# A lower bound that keeps the on-site repulsion, by freezing one spin at a time: the out-of-plane π electrons of the molecule B=C=CN

The molecule C₂H₄BN (SMILES B=C=CN, with its heavy atoms numbered from the left). Bond lengths in Å: B–C2 1.35; C2–C3 1.33. We keep 4 electrons in 4 atom-centred combinations of RHF/cc-pVDZ orbitals, and freeze the other 24. They are 1 = p(B), 2 = px(C2), 3 = p(C3), 4 = p(N). Only the Coulomb integrals (pp|qq) are kept, and the mean field of the others is included in h.

H = Σ h_pq E_pq + ½ Σ (pq|rs) (E_pq E_rs − δ_qr E_ps), where E_pq = a†_p↑ a_q↑ + a†_p↓ a_q↓. It is defined by these rounded integrals, in units of 10 millihartree, with h_pq = h_qp and (pq|rs) = (qp|rs) = (rs|pq). Any others are zero.
h11 = −68, h22 = −112, h33 = −131, h44 = −154, h12 = −15, h13 = 2, h23 = −16, h24 = 2, h34 = −14
(11|11) = 49, (11|22) = 31, (11|33) = 18, (11|44) = 14, (22|22) = 63, (22|33) = 34, (22|44) = 21, (33|33) = 64, (33|44) = 33, (44|44) = 69

Proved bounds are rounded outwards, gaps and percentages come from the printed bounds, and a number after “at most” is rounded up. Means, estimates and other approximate numbers below are rounded one at a time, so a list of them can miss its exact total in the last digit, and one that shows as zero may just be small.

The aim is to bound the lowest energy E of 4 electrons from below, by an argument whose matrices have only one row for each orbital. Write n1 = E_11, T12 = E_12 + E_21 and so on, and |A|² = A†A.

## A trial state

For an upper bound use a Gutzwiller state ψ. Start from the determinant with these molecular orbitals, given as unnormalized combinations of orbitals 1 to 4:
two electrons in each of (−1, −1, 3, 10) and (5, 10, 8, 0)
Expand it in occupations of the original orbitals, and multiply each term by g_p for every doubly occupied p, with g = (0.6, 0.8, 0.7, 0.7).
Summing exactly over its 36 determinants gives, for the occupations and the main hops,
⟨n1⟩ ≈ 0.34, ⟨n2⟩ ≈ 1.10, ⟨n3⟩ ≈ 0.83, ⟨n4⟩ ≈ 1.73, ⟨T12⟩ ≈ 1.18, ⟨T23⟩ ≈ 1.42, ⟨T34⟩ ≈ 1.08
The one-electron part of H has the mean −576.741 and the repulsion 200.401, both rounded up, so E ≤ −376.34.

## Dropping the fluctuations

Measure the charges from round values near their means, δn = n − (0.4, 1.1, 0.8, 1.7), and let W = ½ Σ (pp|qq) δn_p δn_q, summed over all p and q. Then
H − W = −305.21 − 0.6 n1 + 1.1 n2 − 11.1 n3 − 16.1 n4 − 15 T12 + 2 T13 − 16 T23 + 2 T24 − 14 T34
Call the matrix of this one-electron operator F. Its eigenvalues, rounded down and checked exactly, are −31.22, −16.54, −1.4 and 22.45. The Coulomb matrix (pp|qq) is positive definite, so dropping W and filling the lowest levels gives Onsager's bound, E ≥ −305.21 − 2·31.22 − 2·16.54 = −400.73.

That is about 24.39 below the upper bound, and ⟨W⟩ in ψ accounts for 20.24 of it, because hopping keeps the charges fluctuating:
⟨δn1²⟩ ≈ 0.25, ⟨δn2²⟩ ≈ 0.40, ⟨δn3²⟩ ≈ 0.38, ⟨δn4²⟩ ≈ 0.21

## How much on-site repulsion can be kept

The next argument can handle on-site terms ½ u_p δn_p², so take as much of them out of W as leaves the rest a sum of squares. Then Σ u_p c_p² can't exceed Σ (pp|qq) c_p c_q for any charges c that add up to zero. The tightest limits from moving one charge between two orbitals, along with the tightest for each orbital, are
u1 + u2 ≤ 50, u2 + u3 ≤ 59, u3 + u4 ≤ 67
W is smallest on a pattern of charges near c = (−2, 3, −2, 1), which gives the limit 4 u1 + 9 u2 + 4 u3 + u4 ≤ 390.
Each unit of u_p gains about ½ ⟨δn_p²⟩, and the estimates here use unrounded values. Equal values can go up to about 21.7, for an estimated gain of 13.5. By this estimate, it is better to spend where the fluctuation is largest for its coefficient in these limits. Within the limits from every possible c, we maximize a weighted sum of the √(u_p + ū), where ū is the limit for equal values. We try weighting by the fluctuations, and then by how fast each u_p raises the next argument's bound, and keep the u with the higher bound. Tuning numerically gives
u = (25, 16, 24, 30), with an estimated gain of 14.2.
With these values, the rest of W is smallest on a pattern of charges near c = (−2, 3, −3, 2), which gives the limit 4 u1 + 9 u2 + 9 u3 + 4 u4 ≤ 591.
The δn add up to zero, so eliminate δn4 from W′ = W − ½ Σ u_p δn_p² and complete the square in each of the others in turn. The weights are about 18, 4.5 and 0.57, all positive, so W′ ≥ 0, and dropping it leaves a Hubbard model.

## Freezing one spin at a time

Let z_p = n_p − 1 and s_pσ = 2 a†_pσ a_pσ − 1, which is ±1. Then ½ u_p z_p² = Δ_p (1 + s_p↑ s_p↓), with Δ = u/4. Following Langer and Mattis, give half of this interaction to each spin. The up electrons then move in a potential ±Δ_p that the down electrons set:
K↑ = Σ M_pq (a†_p↑ a_q↑ − ½ δ_pq), with M_pq = f_pq + δ_pq Δ_p s_p↓,
and likewise for K↓. Off the diagonal, f = F. On it, f_pp = F_pp − u_p z̄_p − μ − v_p, where z̄ = z − δn is roughly the mean of z, and μ is a chemical potential, which is tuned, and usually puts zero between the filled and empty eigenvalues of f, or near a half-filled one. The terms v_p z_p are held back to cancel ones that the squares will produce, so v is adjusted to match those, both before and after the squares are rounded. Take
Δ = (6.25, 4, 6, 7.5)
z̄ = (−0.6, 0.1, −0.2, 0.7)
μ = −9
v = (4.3, 0, 0.9, −5.7)
Then f has the diagonal (19.1, 8.5, 1.8, −22.4). The constant gains tr F + Σ Δ + ½ Σ u z̄² + μ Σ z, and becomes −305.21 − 26.7 + 23.75 + 12.41 = −295.75. So
H ≥ K↑ + K↓ − 295.75 + 4.3 z1 + 0.9 z3 − 5.7 z4

For two vectors χ and φ, let C = Σ χ_p a_p↑ and B = Σ (Mφ)_p a_p↑. The s_p↓ commute with every a_q↑, so B†B + BB† is just |Mφ|², and the terms with six fermion operators cancel between these two squares:
|wC + B|² + |wC† − B†|² = w² |χ|² + |Mφ|² + w ([C†, B] + [B†, C])
If the χ and φ run over dual bases, the commutators add up to 4K↑. Since s² = 1, |Mφ|² = φ·Qφ + 2 Σ Δ_p φ_p (fφ)_p s_p↓, where Q = f² + Δ². So, dividing by 4w and adding the two spins,
K↑ + K↓ ≥ −Σ (w |χ|² + φ·Qφ/w)/2 − Σ r_p z_p, with r_p = Δ_p Σ φ_p (fφ)_p/w,
where the unlabelled sums run over the basis, and each member has its own w > 0. Call the first sum the cost. The lower triangle of Q, rounded, is
1: 633
2: −446, 573
3: 282, −223, 495
4: −58, 196, 256, 758

## Choosing the basis

The simplest choice makes χ = φ each orbital in turn, with w = √Q_pp. The cost is then about 25.2 + 23.9 + 22.3 + 27.5 = 98.9, which would give about −394.7 if the terms in z still cancelled. That wastes the off-diagonal part of Q. Replacing the basis vector φ⁽ᵏ⁾ by φ⁽ᵏ⁾ − x φ⁽ʲ⁾, and χ⁽ʲ⁾ by χ⁽ʲ⁾ + x χ⁽ᵏ⁾, keeps the bases dual. To second order it is best at x = Q_jk/(w_j (w_j + w_k)), where it gains Q_jk²/(2 w_j w_k (w_j + w_k)). These are the pairs with a Q_jk that is not rounded to zero, or the twelve largest if there are more, worked out from the unrounded Q.

| j, k | x | estimated gain |
| --- | --- | --- |
| 1, 2 | −0.36 | 3.36 |
| 1, 3 | 0.24 | 1.50 |
| 1, 4 | −0.04 | 0.05 |
| 2, 3 | −0.20 | 1.01 |
| 2, 4 | 0.16 | 0.57 |
| 3, 4 | 0.23 | 1.08 |

No basis can bring the cost below the trace of √Q, which is about 90.0. That is reached when Σ w χχᵀ = √Q, so take the χ from completing squares in √Q, which to first order gives the x above. We choose the basis before the last adjustment of v, and so with a Q slightly different from the one shown. The dual vectors φ form a triangular matrix. Round it to one decimal, move entries below its diagonal by 0.1 where that lowers the cost, and drop those that gain almost nothing. The χ are then the exact duals of the φ, and are shown rounded. Each w is near √(φ·Qφ/|χ|²), and each cost (w |χ|² + φ·Qφ/w)/2 is rounded up.

| φ | χ | φ·Qφ | w | cost |
| --- | --- | --- | --- | --- |
| (1, 0, 0, 0) | (1, −0.4, 0.24, −0.02) | 633 | 23 | 27.77 |
| (0.4, 1, 0, 0) | (0, 1, −0.1, 0.26) | 317.7 | 17 | 18.51 |
| (−0.2, 0.1, 1, 0) | (0, 0, 1, 0.4) | 387 | 18 | 21.19 |
| (0, −0.3, −0.4, 1) | (0, 0, 0, 1) | 512.5 | 23 | 22.65 |

They give r ≈ (4.34, 0.01, 0.97, −5.67). Since |z_p| ≤ 1, what is left of Σ (v_p − r_p) z_p is at least −0.15. Hence
E ≥ −295.75 − 27.77 − 18.51 − 21.19 − 22.65 − 0.15 = −386.02
which closes 60% of the gap between Onsager's bound and the upper bound.

## Where the slack is

The lower bound is at most 9.68 below the upper bound. Evaluating each nonnegative part in ψ shows where that slack lies.

| part | slack |
| --- | --- |
| W′, the repulsion that was dropped | 6.08 |
| the squares of the first row | 1.01 |
| the squares of the second row | 0.39 |
| the squares of the third row | 0.42 |
| the squares of the fourth row | 1.59 |
| rounding, and the leftover terms in z | 0.19 |

## Result

So −386.02 ≤ E ≤ −376.34 is proved for this Hamiltonian. The window is 9.68 wide (about 97 millihartree). Diagonalizing in floating point gives E ≈ −376.81, which isn't part of the proof.

# The same method for the out-of-plane π electrons of the molecule B=C=CN with its B–C2 bond stretched to 1.60 Å

The molecule C₂H₄BN (SMILES B=C=CN, with its heavy atoms numbered from the left), with its B–C2 bond stretched from 1.35 to 1.60 Å. Bond lengths in Å: C2–C3 1.33. We keep 4 electrons in 4 atom-centred combinations of RHF/cc-pVDZ orbitals, and freeze the other 24. They are 1 = p(B), 2 = px(C2), 3 = p(C3), 4 = p(N). Only the Coulomb integrals (pp|qq) are kept, and the mean field of the others is included in h.

H = Σ h_pq E_pq + ½ Σ (pq|rs) (E_pq E_rs − δ_qr E_ps), where E_pq = a†_p↑ a_q↑ + a†_p↓ a_q↓. It is defined by these rounded integrals, in units of 10 millihartree, with h_pq = h_qp and (pq|rs) = (qp|rs) = (rs|pq). Any others are zero.
h11 = −63, h22 = −112, h33 = −133, h44 = −155, h12 = −11, h13 = 2, h23 = −16, h24 = 2, h34 = −14
(11|11) = 49, (11|22) = 28, (11|33) = 17, (11|44) = 13, (22|22) = 61, (22|33) = 34, (22|44) = 21, (33|33) = 63, (33|44) = 33, (44|44) = 68

The aim is to bound the lowest energy E of 4 electrons from below, by an argument whose matrices have only one row for each orbital.

## A trial state

For an upper bound use a Gutzwiller state ψ. Start from the determinant with these molecular orbitals, given as unnormalized combinations of orbitals 1 to 4:
two electrons in each of (−2, −2, 5, 20) and (7, 20, 16, −1)
Expand it in occupations of the original orbitals, and multiply each term by g_p for every doubly occupied p, with g = (0.65, 0.75, 0.7, 0.7).
Summing exactly over its 36 determinants gives, for the occupations and the main hops,
⟨n1⟩ ≈ 0.21, ⟨n2⟩ ≈ 1.13, ⟨n3⟩ ≈ 0.87, ⟨n4⟩ ≈ 1.79, ⟨T12⟩ ≈ 0.92, ⟨T23⟩ ≈ 1.59, ⟨T34⟩ ≈ 0.92
The one-electron part of H has the mean −581.362 and the repulsion 204.572, both rounded up, so E ≤ −376.79.

## Dropping the fluctuations

Measure the charges from round values near their means, δn = n − (0.2, 1.1, 0.9, 1.8), and let W = ½ Σ (pp|qq) δn_p δn_q, summed over all p and q. Then
H − W = −316.16 − 8.2 n1 − 1.4 n2 − 7.6 n3 − 11.2 n4 − 11 T12 + 2 T13 − 16 T23 + 2 T24 − 14 T34
Its eigenvalues, rounded down and checked exactly, are −28.05, −16.03, −3.3 and 18.97. The Coulomb matrix (pp|qq) is positive definite, so dropping W and filling the lowest levels gives Onsager's bound, E ≥ −316.16 − 2·28.05 − 2·16.03 = −404.32.

That is about 27.53 below the upper bound, and ⟨W⟩ in ψ accounts for 17.66 of it, because hopping keeps the charges fluctuating:
⟨δn1²⟩ ≈ 0.17, ⟨δn2²⟩ ≈ 0.38, ⟨δn3²⟩ ≈ 0.37, ⟨δn4²⟩ ≈ 0.17

## How much on-site repulsion can be kept

The next argument can handle on-site terms ½ u_p δn_p², so take as much of them out of W as leaves the rest a sum of squares. Then Σ u_p c_p² can't exceed Σ (pp|qq) c_p c_q for any charges c that add up to zero. The tightest limits from moving one charge between two orbitals, along with the tightest for each orbital, are
u1 + u2 ≤ 54, u2 + u3 ≤ 56, u3 + u4 ≤ 65
W is smallest on a pattern of charges near c = (−1, 2, −2, 1), which gives the limit u1 + 4 u2 + 4 u3 + u4 ≤ 223.
Equal values can go up to about 22.0, for an estimated gain of 12.2. Tuning numerically gives
u = (24, 19, 21, 31), with an estimated gain of 12.4.
With these values, the rest of W is smallest on a pattern of charges near c = (−2, 3, −3, 2), which gives the limit 4 u1 + 9 u2 + 9 u3 + 4 u4 ≤ 592.
The δn add up to zero, so eliminate δn4 from W′ = W − ½ Σ u_p δn_p² and complete the square in each of the others in turn. The weights are about 18, 5.2 and 0.65, all positive, so W′ ≥ 0, and dropping it leaves a Hubbard model.

## Freezing one spin at a time

Take
Δ = (6, 4.75, 5.25, 7.75)
z̄ = (−0.8, 0.1, −0.1, 0.8)
μ = −8
v = (4.7, −0.5, 0.8, −6)
Then f has the diagonal (14.3, 5.2, 1.7, −22). The constant gains tr F + Σ Δ + ½ Σ u z̄² + μ Σ z, and becomes −316.16 − 28.4 + 23.75 + 17.8 = −303.01. So
H ≥ K↑ + K↓ − 303.01 + 4.7 z1 − 0.5 z2 + 0.8 z3 − 6 z4

The lower triangle of Q, rounded, is
1: 365
2: −247, 431
3: 208, −160, 486
4: −50, 190, 252, 744

## Choosing the basis

The simplest choice makes χ = φ each orbital in turn, with w = √Q_pp. The cost is then about 19.1 + 20.8 + 22.1 + 27.3 = 89.3, which would give about −392.3 if the terms in z still cancelled. That wastes the off-diagonal part of Q. These are the pairs with a Q_jk that is not rounded to zero, or the twelve largest if there are more, worked out from the unrounded Q.

| j, k | x | estimated gain |
| --- | --- | --- |
| 1, 2 | −0.32 | 1.92 |
| 1, 3 | 0.26 | 1.25 |
| 1, 4 | −0.06 | 0.05 |
| 2, 3 | −0.18 | 0.66 |
| 2, 4 | 0.19 | 0.67 |
| 3, 4 | 0.23 | 1.07 |

No basis can bring the cost below the trace of √Q, which is about 82.6. That is reached when Σ w χχᵀ = √Q, so take the χ from completing squares in √Q, which to first order gives the x above.

| φ | χ | φ·Qφ | w | cost |
| --- | --- | --- | --- | --- |
| (1, 0, 0, 0) | (1, −0.4, 0.34, −0.084) | 365.5 | 17 | 21.66 |
| (0.4, 1, 0, 0) | (0, 1, −0.1, 0.26) | 292 | 16 | 17.75 |
| (−0.3, 0.1, 1, 0) | (0, 0, 1, 0.4) | 381.6 | 18 | 21.04 |
| (0.1, −0.3, −0.4, 1) | (0, 0, 0, 1) | 498 | 22 | 22.32 |

They give r ≈ (4.701, −0.456, 0.778, −5.989). Since |z_p| ≤ 1, what is left of Σ (v_p − r_p) z_p is at least −0.08. Hence
E ≥ −303.01 − 21.66 − 17.75 − 21.04 − 22.32 − 0.08 = −385.86
which closes 67% of the gap between Onsager's bound and the upper bound.

## Where the slack is

The lower bound is at most 9.07 below the upper bound.

| part | slack |
| --- | --- |
| W′, the repulsion that was dropped | 5.29 |
| the squares of the first row | 1.36 |
| the squares of the second row | 0.30 |
| the squares of the third row | 0.20 |
| the squares of the fourth row | 1.83 |
| rounding, and the leftover terms in z | 0.08 |
| rounding of the total and of the rows above | 0.01 |

## Result

So −385.86 ≤ E ≤ −376.79 is proved for this Hamiltonian. The window is 9.07 wide (about 91 millihartree). Diagonalizing in floating point gives E ≈ −377.24, which isn't part of the proof.

# The same method for the out-of-plane π electrons of the molecule N#C[Se]C#N with its C4–N5 bond stretched to 1.50 Å

The molecule C₂N₂Se (SMILES N#C[Se]C#N, with its heavy atoms numbered from the left), with its C4–N5 bond stretched from 1.14 to 1.50 Å. Bond lengths in Å: N1–C2 1.14. We keep 6 electrons in 5 atom-centred combinations of RHF/def2-SVP orbitals, and freeze the other 54. They are 1 = p(N1), 2 = p(C2), 3 = p(Se), 4 = p(C4), 5 = p(N5). Only the Coulomb integrals (pp|qq) are kept, and the mean field of the others is included in h.

H = Σ h_pq E_pq + ½ Σ (pq|rs) (E_pq E_rs − δ_qr E_ps), where E_pq = a†_p↑ a_q↑ + a†_p↓ a_q↓. It is defined by these rounded integrals, in units of 10 millihartree, with h_pq = h_qp and (pq|rs) = (qp|rs) = (rs|pq). Any others are zero.
h11 = −151, h22 = −164, h33 = −164, h44 = −156, h55 = −156, h12 = −20, h13 = 3, h23 = −9, h34 = −9, h35 = 2, h45 = −11
(11|11) = 75, (11|22) = 39, (11|33) = 17, (11|44) = 14, (11|55) = 11, (22|22) = 64, (22|33) = 26, (22|44) = 19, (22|55) = 13, (33|33) = 44, (33|44) = 26, (33|55) = 15, (44|44) = 62, (44|55) = 32, (55|55) = 70

The aim is to bound the lowest energy E of 6 electrons from below, by an argument whose matrices have only one row for each orbital.

## A trial state

For an upper bound use a Gutzwiller state ψ. Start from the determinant with these molecular orbitals, given as unnormalized combinations of orbitals 1 to 5:
two electrons in each of (1, 0, 0, 19, 50), (50, 35, 1, −1, 0) and (−5, 6, 50, 12, −5)
Expand it in occupations of the original orbitals, and multiply each term by g_p for every doubly occupied p, with g = (0.55, 0.9, 0.8, 0.75, 0.4).
Summing exactly over its 100 determinants gives, for the occupations and the main hops,
⟨n1⟩ ≈ 1.09, ⟨n2⟩ ≈ 0.95, ⟨n3⟩ ≈ 1.84, ⟨n4⟩ ≈ 0.75, ⟨n5⟩ ≈ 1.36, ⟨T12⟩ ≈ 1.83, ⟨T23⟩ ≈ 0.45, ⟨T34⟩ ≈ 0.73, ⟨T45⟩ ≈ 1.59
The one-electron part of H has the mean −1019.859 and the repulsion 355.653, both rounded up, so E ≤ −664.20.

## Dropping the fluctuations

Measure the charges from round values near their means, δn = n − (1.1, 1, 1.8, 0.7, 1.4), and let W = ½ Σ (pp|qq) δn_p δn_q, summed over all p and q. Then
H − W = −516.945 − 11.2 n1 − 10.8 n2 − 22.9 n3 − 17.6 n4 − 18.5 n5 − 20 T12 + 3 T13 − 9 T23 − 9 T34 + 2 T35 − 11 T45
Its eigenvalues, rounded down and checked exactly, are −35.02, −30.1, −23.03, −4.29 and 11.41. The Coulomb matrix (pp|qq) is positive definite, so dropping W and filling the lowest levels gives Onsager's bound, E ≥ −516.945 − 2·35.02 − 2·30.1 − 2·23.03 = −693.245.

That is about 29.05 below the upper bound, and ⟨W⟩ in ψ accounts for 22.79 of it, because hopping keeps the charges fluctuating:
⟨δn1²⟩ ≈ 0.33, ⟨δn2²⟩ ≈ 0.35, ⟨δn3²⟩ ≈ 0.14, ⟨δn4²⟩ ≈ 0.31, ⟨δn5²⟩ ≈ 0.28

## How much on-site repulsion can be kept

The next argument can handle on-site terms ½ u_p δn_p², so take as much of them out of W as leaves the rest a sum of squares. Then Σ u_p c_p² can't exceed Σ (pp|qq) c_p c_q for any charges c that add up to zero. The tightest limits from moving one charge between two orbitals, along with the tightest for each orbital, are
u1 + u2 ≤ 61, u2 + u3 ≤ 56, u3 + u4 ≤ 54, u4 + u5 ≤ 68
W is smallest on a pattern of charges near c = (1, −3, 4, −2, 0), which gives the limit u1 + 9 u2 + 16 u3 + 4 u4 ≤ 637.
Equal values can go up to about 21.1, for an estimated gain of 14.9. Tuning numerically gives
u = (39, 18, 19, 21, 43), with an estimated gain of 20.2.
With these values, the rest of W is smallest on a pattern of charges near c = (0, 1, −2, 3, −2), which gives the limit u2 + 4 u3 + 9 u4 + 4 u5 ≤ 460.
The δn add up to zero, so eliminate δn5 from W′ = W − ½ Σ u_p δn_p² and complete the square in each of the others in turn. The weights are about 21, 2.0, 1.6 and 0.26, all positive, so W′ ≥ 0, and dropping it leaves a Hubbard model.

## Freezing one spin at a time

Take
Δ = (9.75, 4.5, 4.75, 5.25, 10.75)
z̄ = (0.1, 0, 0.8, −0.3, 0.4)
μ = −14
v = (−1, 0.3, −3.7, 1.9, −6.4)
Then f has the diagonal (−0.1, 2.9, −20.4, 0.8, −15.3). The constant gains tr F + Σ Δ + ½ Σ u z̄² + μ Σ z, and becomes −516.945 − 81 + 35 + 10.66 − 14 = −566.285. So
H ≥ K↑ + K↓ − 566.285 − z1 + 0.3 z2 − 3.7 z3 + 1.9 z4 − 6.4 z5

The lower triangle of Q, rounded, is
1: 504
2: −83, 510
3: 119, 98, 614
4: −27, 81, 154, 230
5: 6, −18, 28, 142, 475

## Choosing the basis

The simplest choice makes χ = φ each orbital in turn, with w = √Q_pp. The cost is then about 22.5 + 22.6 + 24.8 + 15.2 + 21.8 = 106.9, which would give about −673.2 if the terms in z still cancelled. That wastes the off-diagonal part of Q. These are the pairs with a Q_jk that is not rounded to zero, or the twelve largest if there are more, worked out from the unrounded Q.

| j, k | x | estimated gain |
| --- | --- | --- |
| 1, 2 | −0.08 | 0.15 |
| 1, 3 | 0.11 | 0.27 |
| 1, 4 | −0.03 | 0.03 |
| 1, 5 | 0.01 | 0.00 |
| 2, 3 | 0.09 | 0.18 |
| 2, 4 | 0.10 | 0.25 |
| 2, 5 | −0.02 | 0.01 |
| 3, 4 | 0.16 | 0.79 |
| 3, 5 | 0.02 | 0.02 |
| 4, 5 | 0.25 | 0.82 |

No basis can bring the cost below the trace of √Q, which is about 104.0. That is reached when Σ w χχᵀ = √Q, so take the χ from completing squares in √Q, which to first order gives the x above.

| φ | χ | φ·Qφ | w | cost |
| --- | --- | --- | --- | --- |
| (1, 0, 0, 0, 0) | (1, −0.1, 0.09, −0.092, −0.018) | 504 | 22 | 22.76 |
| (0.1, 1, 0, 0, 0) | (0, 1, 0.1, 0.12, −0.064) | 498 | 22 | 22.64 |
| (−0.1, −0.1, 1, 0, 0) | (0, 0, 1, 0.2, 0.06) | 579 | 24 | 24.59 |
| (0.1, −0.1, −0.2, 1, 0) | (0, 0, 0, 1, 0.3) | 182.3 | 13 | 14.1 |
| (0, 0.1, 0, −0.3, 1) | (0, 0, 0, 0, 1) | 407 | 20 | 20.18 |

They give r ≈ (−1.030, 0.344, −3.647, 1.935, −6.450). Since |z_p| ≤ 1, what is left of Σ (v_p − r_p) z_p is at least −0.22. Hence
E ≥ −566.285 − 22.76 − 22.64 − 24.59 − 14.1 − 20.18 − 0.22 = −670.775
which closes 77% of the gap between Onsager's bound and the upper bound.

## Where the slack is

The lower bound is at most 6.58 below the upper bound.

| part | slack |
| --- | --- |
| W′, the repulsion that was dropped | 2.56 |
| the squares of the first row | 0.19 |
| the squares of the second row | 0.32 |
| the squares of the third row | 1.02 |
| the squares of the fourth row | 0.39 |
| the squares of the fifth row | 1.86 |
| rounding, and the leftover terms in z | 0.23 |
| rounding of the total and of the rows above | 0.01 |

## Result

So, rounding outwards, −670.78 ≤ E ≤ −664.20 is proved for this Hamiltonian. The window is 6.58 wide (about 66 millihartree). Diagonalizing in floating point gives E ≈ −664.27, which isn't part of the proof.